Kerr modes with frequency doubling on a triangle with a tail

The a are boson annihilation operators, with no limit on the numbers n = a†a. Enclose the lowest eigenvalue E₀ of
  (a) H = −8a₁†a₁ − 8a₂†a₂ − 8a₃†a₃ − 4a₄†a₄ + 2a₁†²a₁² + 2a₂†²a₂² + 3a₃†²a₃² + 3a₄†²a₄² − (4a₁ + 4a₂ + 8a₃ + 6a₄ + 3a₂†²a₁ + a₃†²a₁ + a₃†²a₂ + 3a₄†²a₃ + h.c.)
  (b) H = 2a₁†a₁ + 4a₂†a₂ + 2a₃†a₃ + a₄†a₄ + a₁†²a₁² + a₂†²a₂² + a₃†²a₃² + 3a₄†²a₄² − (6a₁ + 6a₂ + 4a₃ + 6a₄ + a₂†²a₁ + a₃†²a₁ + 4a₃†²a₂ + 4a₄†²a₃ + h.c.)
  (c) H = −4a₁†a₁ − 4a₂†a₂ − 8a₃†a₃ − 4a₄†a₄ + a₁†²a₁² + a₂†²a₂² + a₃†²a₃² + a₄†²a₄² − (2a₁ + 2a₂ + 8a₃ + 8a₄ + 3a₂†²a₁ + a₃†²a₁ + a₃†²a₂ + 4a₄†²a₃ + h.c.)
  (d) H = a₁†²a₁² + a₂†²a₂² + a₃†²a₃² + a₄†²a₄² − (6a₁ + 6a₂ + 6a₃ + 6a₄ + a₂†²a₁ + 2a₃†²a₁ + a₃†²a₂ + a₄†²a₃ + h.c.)

Bounds are rounded outwards (lower ones down, upper ones up). Percentages come from the rounded numbers as printed.

(a) With |A|² = A†A, put each term that changes the n's into a square:
  |3a₁ − a₂²|² = 9a₁†a₁ + a₂†²a₂² − (3a₂†²a₁ + h.c.)
  (1/2)|2a₁ − a₃²|² = 2a₁†a₁ + (1/2)a₃†²a₃² − (a₃†²a₁ + h.c.)
  (1/2)|2a₂ − a₃²|² = 2a₂†a₂ + (1/2)a₃†²a₃² − (a₃†²a₂ + h.c.)
  (1/2)|3a₃ − 2a₄²|² = (9/2)a₃†a₃ + 2a₄†²a₄² − (3a₄†²a₃ + h.c.)
  (2/5)|−5 + 2a₁|² = 10 + (8/5)a₁†a₁ − (4a₁ + h.c.)
  (2/5)|−5 + 2a₂|² = 10 + (8/5)a₂†a₂ − (4a₂ + h.c.)
  4|−2 + a₃|² = 16 + 4a₃†a₃ − (8a₃ + h.c.)
  3|−2 + a₄|² = 12 + 3a₄†a₄ − (6a₄ + h.c.)
Since a†²a² = n(n − 1), what is left is −48 and a function of each whole number n:
  2n₁(n₁ − 1) − (103/5)n₁ ≥ −318/5, at n₁ = 6
  n₂(n₂ − 1) − (58/5)n₂ ≥ −198/5, at n₂ = 6
  2n₃(n₃ − 1) − (33/2)n₃ ≥ −85/2, at n₃ = 5
  n₄(n₄ − 1) − 7n₄ ≥ −16, at n₄ = 4
The squares are nonnegative, so adding all this gives E₀ ≥ −2097/10 = −209.7.

For an upper bound, take coherent states with α = (2.2, 2.4, 2, 1.8), which replace each a and a† by its α. Then ⟨H⟩ = −8·4.84 − 8·5.76 − 8·4 − 4·3.24 + 2·23.4256 + 2·33.1776 + 3·16 + 3·10.4976 − 8·2.2 − 8·2.4 − 16·2 − 12·1.8 − 6·12.672 − 2·8.8 − 2·9.6 − 6·6.48 = −179.1728.

Hence −209.7 ≤ E₀ ≤ −179.1728, a gap of 17% of the trial energy's depth below the vacuum (at 0).

(b) Take
  (1/6)|6a₁ − a₂²|² = 6a₁†a₁ + (1/6)a₂†²a₂² − (a₂†²a₁ + h.c.)
  (1/6)|6a₁ − a₃²|² = 6a₁†a₁ + (1/6)a₃†²a₃² − (a₃†²a₁ + h.c.)
  (2/3)|6a₂ − a₃²|² = 24a₂†a₂ + (2/3)a₃†²a₃² − (4a₃†²a₂ + h.c.)
  (2/3)|3a₃ − 2a₄²|² = 6a₃†a₃ + (8/3)a₄†²a₄² − (4a₄†²a₃ + h.c.)
  2|−3 + a₁|² = 18 + 2a₁†a₁ − (6a₁ + h.c.)
  (3/2)|−4 + a₂|² = 24 + (3/2)a₂†a₂ − (6a₂ + h.c.)
  |−4 + a₃|² = 16 + a₃†a₃ − (4a₃ + h.c.)
  3|−2 + a₄|² = 12 + 3a₄†a₄ − (6a₄ + h.c.)
What is left is −70 and
  n₁(n₁ − 1) − 12n₁ ≥ −42, at n₁ = 6
  (5/6)n₂(n₂ − 1) − (43/2)n₂ ≥ −299/2, at n₂ = 13
  (1/6)n₃(n₃ − 1) − 5n₃ ≥ −40, at n₃ = 15
  (1/3)n₄(n₄ − 1) − 2n₄ ≥ −4, at n₄ = 3
So E₀ ≥ −611/2 = −305.5.

For an upper bound, take coherent states with α = (2.5, 3.5, 4.5, 2.5). Then ⟨H⟩ = 2·6.25 + 4·12.25 + 2·20.25 + 6.25 + 39.0625 + 150.0625 + 410.0625 + 3·39.0625 − 12·2.5 − 12·3.5 − 8·4.5 − 12·2.5 − 2·30.625 − 2·50.625 − 8·70.875 − 8·28.125 = −267.875.

Hence −305.5 ≤ E₀ ≤ −267.875, a gap of 14% of the trial energy's depth below the vacuum (at 0).

(c) Take
  (3/4)|4a₁ − a₂²|² = 12a₁†a₁ + (3/4)a₂†²a₂² − (3a₂†²a₁ + h.c.)
  (1/6)|6a₁ − a₃²|² = 6a₁†a₁ + (1/6)a₃†²a₃² − (a₃†²a₁ + h.c.)
  (1/6)|6a₂ − a₃²|² = 6a₂†a₂ + (1/6)a₃†²a₃² − (a₃†²a₂ + h.c.)
  (2/3)|6a₃ − a₄²|² = 24a₃†a₃ + (2/3)a₄†²a₄² − (4a₄†²a₃ + h.c.)
  (2/3)|−3 + a₁|² = 6 + (2/3)a₁†a₁ − (2a₁ + h.c.)
  (1/2)|−4 + a₂|² = 8 + (1/2)a₂†a₂ − (2a₂ + h.c.)
  (8/5)|−5 + a₃|² = 40 + (8/5)a₃†a₃ − (8a₃ + h.c.)
  (8/3)|−3 + a₄|² = 24 + (8/3)a₄†a₄ − (8a₄ + h.c.)
What is left is −78 and
  n₁(n₁ − 1) − (68/3)n₁ ≥ −140, at n₁ = 12
  (1/4)n₂(n₂ − 1) − (21/2)n₂ ≥ −231/2, at n₂ = 21
  (2/3)n₃(n₃ − 1) − (168/5)n₃ ≥ −6604/15, at n₃ = 26
  (1/3)n₄(n₄ − 1) − (20/3)n₄ ≥ −110/3, at n₄ = 10
So E₀ ≥ −810.4334.

For an upper bound, take coherent states with α = (3.5, 4, 4.5, 4.5). Then ⟨H⟩ = −4·12.25 − 4·16 − 8·20.25 − 4·20.25 + 150.0625 + 256 + 410.0625 + 410.0625 − 4·3.5 − 4·4 − 16·4.5 − 16·4.5 − 6·56 − 2·70.875 − 2·81 − 8·91.125 = −672.5625.

Hence −810.4334 ≤ E₀ ≤ −672.5625, a gap of 20% of the trial energy's depth below the vacuum (at 0).

(d) Take
  (1/2)|2a₁ − a₂²|² = 2a₁†a₁ + (1/2)a₂†²a₂² − (a₂†²a₁ + h.c.)
  (1/2)|4a₁ − a₃²|² = 8a₁†a₁ + (1/2)a₃†²a₃² − (2a₃†²a₁ + h.c.)
  (1/3)|3a₂ − a₃²|² = 3a₂†a₂ + (1/3)a₃†²a₃² − (a₃†²a₂ + h.c.)
  (1/6)|3a₃ − 2a₄²|² = (3/2)a₃†a₃ + (2/3)a₄†²a₄² − (a₄†²a₃ + h.c.)
  (3/5)|−5 + 2a₁|² = 15 + (12/5)a₁†a₁ − (6a₁ + h.c.)
  (3/5)|−5 + 2a₂|² = 15 + (12/5)a₂†a₂ − (6a₂ + h.c.)
  2|−3 + a₃|² = 18 + 2a₃†a₃ − (6a₃ + h.c.)
  3|−2 + a₄|² = 12 + 3a₄†a₄ − (6a₄ + h.c.)
What is left is −60 and
  n₁(n₁ − 1) − (62/5)n₁ ≥ −224/5, at n₁ = 7
  (1/2)n₂(n₂ − 1) − (27/5)n₂ ≥ −87/5, at n₂ = 6
  (1/6)n₃(n₃ − 1) − (7/2)n₃ ≥ −121/6, at n₃ = 11
  (1/3)n₄(n₄ − 1) − 3n₄ ≥ −25/3, at n₄ = 5
So E₀ ≥ −1507/10 = −150.7.

For an upper bound, take coherent states with α = (2.5, 2.5, 3, 2). Then ⟨H⟩ = 39.0625 + 39.0625 + 81 + 16 − 12·2.5 − 12·2.5 − 12·3 − 12·2 − 2·15.625 − 4·22.5 − 2·22.5 − 2·12 = −135.125.

Hence −150.7 ≤ E₀ ≤ −135.125, a gap of 12% of the trial energy's depth below the vacuum (at 0).